⁵³Mn in the f7/2–p3/2 shell model with a quadrupole force, spin 9/2

⁵³Mn is modelled as five protons and eight neutrons outside an inert ⁴⁰Ca core, in the finite basis of the orbits 0f7/2 and 1p3/2 at ε = 0 and 2.1 MeV. They interact only through the force −0.06 MeV·(r₁r₂/b²)² P₂(cos θ₁₂) between distinct nucleons, for oscillator orbitals of length b. Bound E, the lowest of the 3,745 levels with spin I = 9/2.

Bounds are rounded outwards (lower ones down, upper ones up). Gaps come from the printed numbers, and each set of other percentages is rounded to sum to 100%, counting any unlisted rest.

Diagonal elements of the interaction V, in MeV:
f7/2–f7/2, J = 0…7: −0.289, −0.234, −0.135, −0.014, 0.096, 0.152, 0.096, −0.135
f7/2–p3/2, J = 2…5: −0.167, 0.027, 0.243, −0.297 (T = 0) and −0.180, 0.089, 0.058, 0.135 (T = 1)
p3/2–p3/2, J = 0…3: −0.243, −0.049, 0.146, −0.049
Between J = 0 pairs in f7/2, p3/2, V ≈ [−0.289, −0.305; −0.305, −0.243].

Average over all determinants of protons (f7/2)⁵, neutrons (f7/2)⁸. Pair counts times means of the unrounded V, isospin 0 then 1, are 22.5·(−0.0321) + 55.5·0.0413 for f7/2–f7/2. With Σε = 0, this centroid, taken without regard to spin, is 1.57.

H is the sum over 78 pairs of V + (ε₁ + ε₂)/12, whose lowest eigenvalues, with their (J, T), are at least −0.456 (0, 1), −0.346 (1, 0), −0.281 (2, 1) and −0.270 (5, 0). So E ≥ 78·(−0.456) ≥ −35.57. By Sasaki's bound one pair state holds at most (13 − 1)/2 = 6 pairs, so filling the multiplets gives E ≥ 18·(−0.456) + 18·(−0.346) + 42·(−0.281) ≥ −26.24.

Minimizing ⟨H⟩ over two-body density matrices that obey necessary conditions gives a lower bound. Coupled to good angular momentum, the matrix has 30 entries, with ⟨I²⟩ = 99/4 (which fixes the spin only on average) and ⟨T²⟩ ≥ 15/4. D, Q and G require ⟨O†O⟩ ≥ 0 for O = aa, a†a† and a†a, and T1 and T2 require ⟨O†O + OO†⟩ ≥ 0 for a†a†a† and a†a†a, in blocks labelled by the rank and isospin of O. Where a row's optimum clearly violates a block not yet imposed, one is named. The last row gives up isospin averaging, to fix exactly Z = 5 valence protons.
conditions | blocks, largest size | E ≥ | gap | violated eigenvalue | time
D | 12, 3 | −18.63 | 5359% | G(1, 0): −4.4 | 10 ms
DQ | 24, 3 | −11.12 | 3330% | G(3, 0): −4.4 | 20 ms
DG | 28, 4 | −1.51 | 732% | Q(3, 0): −0.14 | 30 ms
DQG | 40, 4 | −0.95 | 581% | T2(7/2, 1/2): −0.15 | 40 ms
+T1 | 58, 12 | −0.24 | 389% | T2(1/2, 1/2): −0.073 | 80 ms
+T2 | 79, 34 | −0.01 | 327% | – | 0.2 s
+sharp Z | 86, 68 | 0.66 | 146% | – | 2 s
From above, diagonalization (21,172 states, 3 s) gives 1.20. So 0.66 ≤ E ≤ 1.20 MeV, with the lower bound from the +sharp Z row, whose own certificate isn't printed. Gaps to that upper bound are shares of 0.37 MeV, the trial state's gain below the centroid.

In the trial state, the DQG certificate's squares make up its gap of 2.15 MeV (G 75%, Q 22%, D 3%). Of its 16 G blocks, these matter most. Listed, from unrounded values, are the lowest eigenvalue at the DQ optimum, the MeV lost if the block is dropped, its squares' value in the trial state, and the main transitions in its leading square.
block | eigenvalue | loss | value | transitions
(2, 0) | −2.33 | 0.70 | 0.18 | 68% p3/2→f7/2, 20% f7/2→f7/2, 10% f7/2→p3/2
(4, 0) | −2.26 | 0.64 | 0.20 | 70% p3/2→f7/2, 28% f7/2→f7/2
(3, 0) | −4.41 | 0.51 | 0.31 | 46% p3/2→f7/2, 28% f7/2→f7/2, 25% p3/2→p3/2
(2, 1) | −0.46 | 0.51 | 0.21 | 74% p3/2→f7/2, 14% p3/2→p3/2, 11% f7/2→f7/2
(5, 0) | −2.32 | 0.40 | 0.21 | 76% p3/2→f7/2, 17% f7/2→f7/2, 7% f7/2→p3/2
(1, 1) | −1.53 | 0.096 | 0.21 | 63% f7/2→f7/2, 37% p3/2→p3/2
(1, 0) | −4.41 | 0.070 | 0.03 | 95% p3/2→p3/2, 5% f7/2→f7/2
(3, 1) | −1.15 | 0.062 | 0.24 | 36% p3/2→p3/2, 35% f7/2→f7/2, 28% p3/2→f7/2

The orbits' occupations (uncertified), and the number of pairs in the fullest J = 0 isotriplet:
optimum | f7/2 | p3/2 | pairs
DQ | 9.12 | 3.88 | 32.23
DQG | 11.41 | 1.59 | 2.77
+T1 | 11.88 | 1.12 | 2.91
+T2 | 12.21 | 0.79 | 2.28
diagonalization | 12.71 | 0.29 | 1.85

The lowest level of each of these spins, with the same H, has these two lower bounds and upper bound:
I | DQG | +T2, proton number fixed exactly | E ≤
1/2 | −1.23 | 0.34 | 2.14
3/2 | −1.20 | 0.38 | 1.21
5/2 | −1.14 | 0.45 | 0.69
7/2 | −1.06 | 0.54 | 0.80
9/2 | −0.95 | 0.66 | 1.20
11/2 | −0.82 | 0.83 | 1.13
13/2 | −0.66 | 1.04 | 2.17
These figures can't order I = 1/2, 3/2, 7/2 or 9/2 against I = 5/2. Above the I = 5/2 level, I = 11/2 lies at 0.14 to 0.68 and I = 13/2 lies at 0.35 to 1.72 MeV. A mixture of the I = 7/2 and 11/2 trial states has the same ⟨I²⟩ as I = 9/2 and an energy of at most 0.95, so no further positivity condition could lift that spin's bound above that energy.